Local energies for the spin-1 XXZ model on a graph of five sites and seven bonds

The bonds ⟨ij⟩ are 1–2, 1–3, 1–4, 2–5, 3–4, 3–5, 4–5. H = Σ J [Δ SᵢᶻSⱼᶻ − SᵢˣSⱼˣ − SᵢʸSⱼʸ], in the sector whose total Sᶻ is N below its maximum. Enclose the lowest eigenvalue E₀ for
  (a) N = 5; J = 2; Δ = −1/2
  (b) N = 5; J = 2; Δ = 1/2

Bounds are rounded outwards (lower ones down, upper ones up). Percentages come from the rounded numbers as printed.

(a) Label each site by its number m of steps down from Sᶻ = 1, and write each coefficient as ψ times the root of the product of the binomial coefficients C(2, m). No off-diagonal element is positive, so by Perron–Frobenius some ground state is nonnegative and has every symmetry. Up to the site permutations (1 5) and (3 4), and flipping all spins, the amplitudes (with their weights) are ψ₁ on 22100 (16), ψ₂ on 22001 (8), ψ₃ on 21200 (8), ψ₄ on 21110 (16), ψ₅ on 21101 (64), ψ₆ on 21002 (4), ψ₇ on 20201 (16), ψ₈ on 20111 (32), ψ₉ on 20102 (8), ψ₁₀ on 12101 (32), ψ₁₁ on 11201 (16), ψ₁₂ on 11111 (32). The weight w counts the configurations that share an amplitude, times that product. H is symmetric for the squared norm Σ wψ², and ⟨H⟩ = Σ wψ(Hψ)/Σ wψ². On the amplitudes, H acts as
  (Hψ)₁ = −2ψ₁ − 2ψ₂ − 4ψ₅ − 2ψ₇ − 4ψ₈
  (Hψ)₂ = −4ψ₁ − 2ψ₆ − 8ψ₁₀
  (Hψ)₃ = ψ₃ − 4ψ₄ − 8ψ₅ − 4ψ₇
  (Hψ)₄ = −2ψ₃ − 8ψ₅ − 4ψ₈
  (Hψ)₅ = −ψ₁ − ψ₃ − 2ψ₄ − ψ₅ − ψ₆ − ψ₉ − 2ψ₁₀ − 2ψ₁₁ − 4ψ₁₂
  (Hψ)₆ = −4ψ₂ − 16ψ₅ + 3ψ₆
  (Hψ)₇ = −2ψ₁ − 2ψ₃ + 2ψ₇ − 4ψ₈ − 2ψ₉ − 4ψ₁₀ − 4ψ₁₁
  (Hψ)₈ = −2ψ₁ − 2ψ₄ − 2ψ₇ + ψ₈ − 2ψ₉ − 4ψ₁₀ − 4ψ₁₂
  (Hψ)₉ = −8ψ₅ − 4ψ₇ − 8ψ₈ + 2ψ₉
  (Hψ)₁₀ = −2ψ₂ − 4ψ₅ − 2ψ₇ − 4ψ₈ − 2ψ₁₀
  (Hψ)₁₁ = −8ψ₅ − 4ψ₇ + ψ₁₁ − 4ψ₁₂
  (Hψ)₁₂ = −8ψ₅ − 4ψ₈ − 2ψ₁₁
The row sums are −14, −14, −15, −14, −15, −17, −16, −15, −18, −14, −15, −14, so E₀ ≥ −18 (Gershgorin).

For any positive ψ, the lowest level is a weighted average of the entry-by-entry ratios Hψ/ψ, as the overlap of ψ with that nonnegative ground state shows. So the least ratio is a lower bound (Barta), while ⟨H⟩ is an upper bound. ψ = (5, 5, 5, 5, 5, 6, 6, 5, 6, 5, 5, 5) gives Hψ = (−72, −72, −79, −70, −77, −82, −80, −79, −92, −72, −79, −70), with ratios of about −14.4, −14.4, −15.8, −14, −15.4, −13.67, −13.33, −15.8, −15.33, −14.4, −15.8, −14. The least gives E₀ ≥ −79/5 = −15.8, and ⟨H⟩ = (−5760 − 2880 − 3160 − 5600 − 24640 − 1968 − 7680 − 12640 − 4416 − 11520 − 6320 − 11200)/(400 + 200 + 200 + 400 + 1600 + 144 + 576 + 800 + 288 + 800 + 400 + 800) ≤ −14.7978.

ψ = (14, 14, 15, 14, 15, 17, 16, 15, 18, 14, 15, 14) gives Hψ = (−208, −202, −225, −210, −221, −245, −238, −221, −268, −208, −225, −210), with ratios of about −14.86, −14.43, −15, −15, −14.73, −14.41, −14.875, −14.73, −14.89, −14.86, −15, −15. The least gives E₀ ≥ −15, and ⟨H⟩ = (−46592 − 22624 − 27000 − 47040 − 212160 − 16660 − 60928 − 106080 − 38592 − 93184 − 54000 − 94080)/(3136 + 1568 + 1800 + 3136 + 14400 + 1156 + 4096 + 7200 + 2592 + 6272 + 3600 + 6272) ≤ −14.8283.

Hence −15 ≤ E₀ ≤ −14.8283, a gap of 1.2% of the trial energy's depth below the best unsymmetrized configuration (at 0). Numerically (uncertified) E₀ ≈ −14.8297, so the lower bound has over 99% of the slack.

(b) Now
  (Hψ)₁ = −2ψ₁ − 2ψ₂ − 4ψ₅ − 2ψ₇ − 4ψ₈
  (Hψ)₂ = −4ψ₁ − 2ψ₆ − 8ψ₁₀
  (Hψ)₃ = −ψ₃ − 4ψ₄ − 8ψ₅ − 4ψ₇
  (Hψ)₄ = −2ψ₃ − 8ψ₅ − 4ψ₈
  (Hψ)₅ = −ψ₁ − ψ₃ − 2ψ₄ − 3ψ₅ − ψ₆ − ψ₉ − 2ψ₁₀ − 2ψ₁₁ − 4ψ₁₂
  (Hψ)₆ = −4ψ₂ − 16ψ₅ − 3ψ₆
  (Hψ)₇ = −2ψ₁ − 2ψ₃ − 2ψ₇ − 4ψ₈ − 2ψ₉ − 4ψ₁₀ − 4ψ₁₁
  (Hψ)₈ = −2ψ₁ − 2ψ₄ − 2ψ₇ − ψ₈ − 2ψ₉ − 4ψ₁₀ − 4ψ₁₂
  (Hψ)₉ = −8ψ₅ − 4ψ₇ − 8ψ₈ − 6ψ₉
  (Hψ)₁₀ = −2ψ₂ − 4ψ₅ − 2ψ₇ − 4ψ₈ − 2ψ₁₀
  (Hψ)₁₁ = −8ψ₅ − 4ψ₇ − ψ₁₁ − 4ψ₁₂
  (Hψ)₁₂ = −8ψ₅ − 4ψ₈ − 2ψ₁₁
The row sums are −14, −14, −17, −14, −17, −23, −20, −17, −26, −14, −17, −14, so E₀ ≥ −26.

ψ = (3, 3, 3, 3, 3, 4, 4, 4, 6, 3, 3, 3) gives Hψ = (−48, −44, −55, −46, −55, −72, −72, −60, −108, −48, −55, −46), with ratios of about −16, −14.67, −18.33, −15.33, −18.33, −18, −18, −15, −18, −16, −18.33, −15.33. The least gives E₀ ≥ −55/3 ≥ −18.3334, and ⟨H⟩ = (−2304 − 1056 − 1320 − 2208 − 10560 − 1152 − 4608 − 7680 − 5184 − 4608 − 2640 − 4416)/(144 + 72 + 72 + 144 + 576 + 64 + 256 + 512 + 288 + 288 + 144 + 288) = −5967/356 ≤ −16.7612.

ψ = (7, 7, 9, 8, 9, 12, 11, 9, 17, 7, 9, 8) gives Hψ = (−122, −108, −157, −126, −152, −208, −188, −155, −290, −122, −157, −126), with ratios of about −17.43, −15.43, −17.44, −15.75, −16.89, −17.33, −17.09, −17.22, −17.06, −17.43, −17.44, −15.75. The least gives E₀ ≥ −157/9 ≥ −17.4445, and ⟨H⟩ = (−13664 − 6048 − 11304 − 16128 − 87552 − 9984 − 33088 − 44640 − 39440 − 27328 − 22608 − 32256)/(784 + 392 + 648 + 1024 + 5184 + 576 + 1936 + 2592 + 2312 + 1568 + 1296 + 2048) = −8601/509 ≤ −16.8978.

Hence −17.4445 ≤ E₀ ≤ −16.8978, a gap of 4.2% of the trial energy's depth below the best unsymmetrized configuration (at −4). Numerically E₀ ≈ −16.9167, so the lower bound has 97% of the slack.